Ising model on the centred rectangular lattice, with J₁, J₄ and J₅

The infinite centred rectangular lattice consists of the integer points (x, y) with x + y even, with metric R² = x² + 2y². Each site has a spin σ = ±1, and H = Σ J σᵢσⱼ, counting each pair once, with couplings labelled by symmetry class.

class | R² | example | pairs per site
1 | 3 | (0,0) to (1,1) | 2
4 | 11 | (0,0) to (3,1) | 2
5 | 12 | (0,0) to (2,2) | 2

Bound the ground-state energy per site, E₀, for (J₁, J₄, J₅) = (2, 1, 2), (−3, 1, 1) and (3, −1, 1).

With spatial averages C = ⟨σᵢσⱼ⟩, the energy per site is E = 2J₁C₁ + 2J₄C₄ + 2J₅C₅. An inequality that holds in every state of a small cluster can be averaged over all the cluster's symmetry images. That makes it a linear constraint on these moments in any configuration, periodic or not. Below, a, b, c, … are the values on a cluster's sites, in order, and brackets give the classes of their pairs. Each step adds a constraint that the last optimum violates, and minimizes E again. The steps were picked from a wider search, with the final certificate known.

For (2, 1, 2), E = 4C₁ + 2C₄ + 4C₅. Term by term, E ≥ −10 at the moments (C₁, C₄, C₅) = (−1, −1, −1).
On the triangle a (1,−1), b (0,0), c (3,1) [ab in class 1; bc in 4; ac in 5], ⟨(a+b+c)²⟩ = 3 + 2C₁ + 2C₄ + 2C₅ ≥ 1, as the sum is odd, so L₁ = 1 + C₁ + C₄ + C₅ ≥ 0. It was −2 at the last optimum; now linear programming gives E ≥ −6 at (−1, 1, −1).
On the straight row a (0,0), b (1,1), c (2,2) [ab, bc in 1; ac in 5], (a+b+c)² ≥ 1 gives L₂ = 1 + 2C₁ + C₅ ≥ 0. It was −2; now E ≥ −4 at (0, 0, −1).
The certificate is E + 4 = 2L₁ + L₂ + (1 + C₅), in which no term is negative. From above, a search of periodic cells suggests σ = −1 only where y ≡ 0, 1 mod 4 (4-site cell). Per cell 4 of 8, 4 of 8 and 8 of 8 pairs are antiparallel, which matches the optimum, so E₀ = −4.
Relative to the ordering energy (a uniformly random configuration’s energy minus this one’s), 4, the gap went 150%, 50%, 0, and dropping one constraint reopens it to 50% (L₁) or 50% (L₂). For general couplings the multipliers are 2J₄ on L₁, J₁ − J₄ on L₂ and 2J₅ − J₁ − J₄ on (1 + C₅). Varying J₅ alone, the proof holds for J₅ ≥ 3/2. Below 3/2 the structure is beaten by σ = −1 only where x ≡ 0 mod 2 (2-site cell), with moments (−1, −1, 1).

For (−3, 1, 1), E = −6C₁ + 2C₄ + 2C₅. With L₁ and L₂, E ≥ −10 at (1, −1, −1).
On the sites of L₂, (a−b+c)² ≥ 1 gives L₃ = 1 − 2C₁ + C₅ ≥ 0. It was −2; now E ≥ −6 at (1, −1, 1).
On the sites of L₁, (b+c−a)² ≥ 1 gives L₄ = 1 − C₁ + C₄ − C₅ ≥ 0. It was −2; now E ≥ −14/3 at (1/3, −1, −1/3).
The certificate is E + 14/3 = (8/3)L₃ + (2/3)L₄ + (4/3)(1 + C₄). Take σ = −1 only where x ≡ 0, 1, 2 mod 6 (6-site cell). Per cell 4 of 12, 12 of 12 and 8 of 12 pairs are antiparallel, which matches the optimum, so E₀ = −14/3.
Relative to the ordering energy, 14/3, the gap went 114%, 29%, 0, and dropping one constraint reopens it to 114% (L₃) or 29% (L₄). The simpler choice of σ = +1 everywhere has moments (1, 1, 1), so the certificate's nonzero term is 1 + C₄ = 2, and it lies (4/3)·2 = 8/3 above the lower bound.

For (3, −1, 1), E = 6C₁ − 2C₄ + 2C₅. With L₁ to L₄, E ≥ −6 at (−1, 1, 1).
On the sites of L₁, (a+b−c)² ≥ 1 gives L₅ = 1 + C₁ − C₄ − C₅ ≥ 0. It was −2; now E ≥ −14/3 at (−1/3, 1, −1/3).
The certificate is E + 14/3 = (8/3)L₂ + (2/3)L₅ + (4/3)(1 − C₄). Take σ = −1 only where x ≡ 0 mod 3 (3-site cell). Per cell 4 of 6, 0 of 6 and 4 of 6 pairs are antiparallel, which matches the optimum, so E₀ = −14/3.
Relative to the ordering energy, 14/3, the gap went 29%, 0, and dropping one constraint reopens it to 114% (L₂) or 29% (L₅). As C₁ = −1/3 + (1/3)L₂ + (1/3)L₅ − (1/3)(1 − C₄), any configuration within ε of E₀ has −1/3 − (1/4)ε ≤ C₁ ≤ −1/3 + (1/2)ε.

The searches whose results were kept took 0.4 s.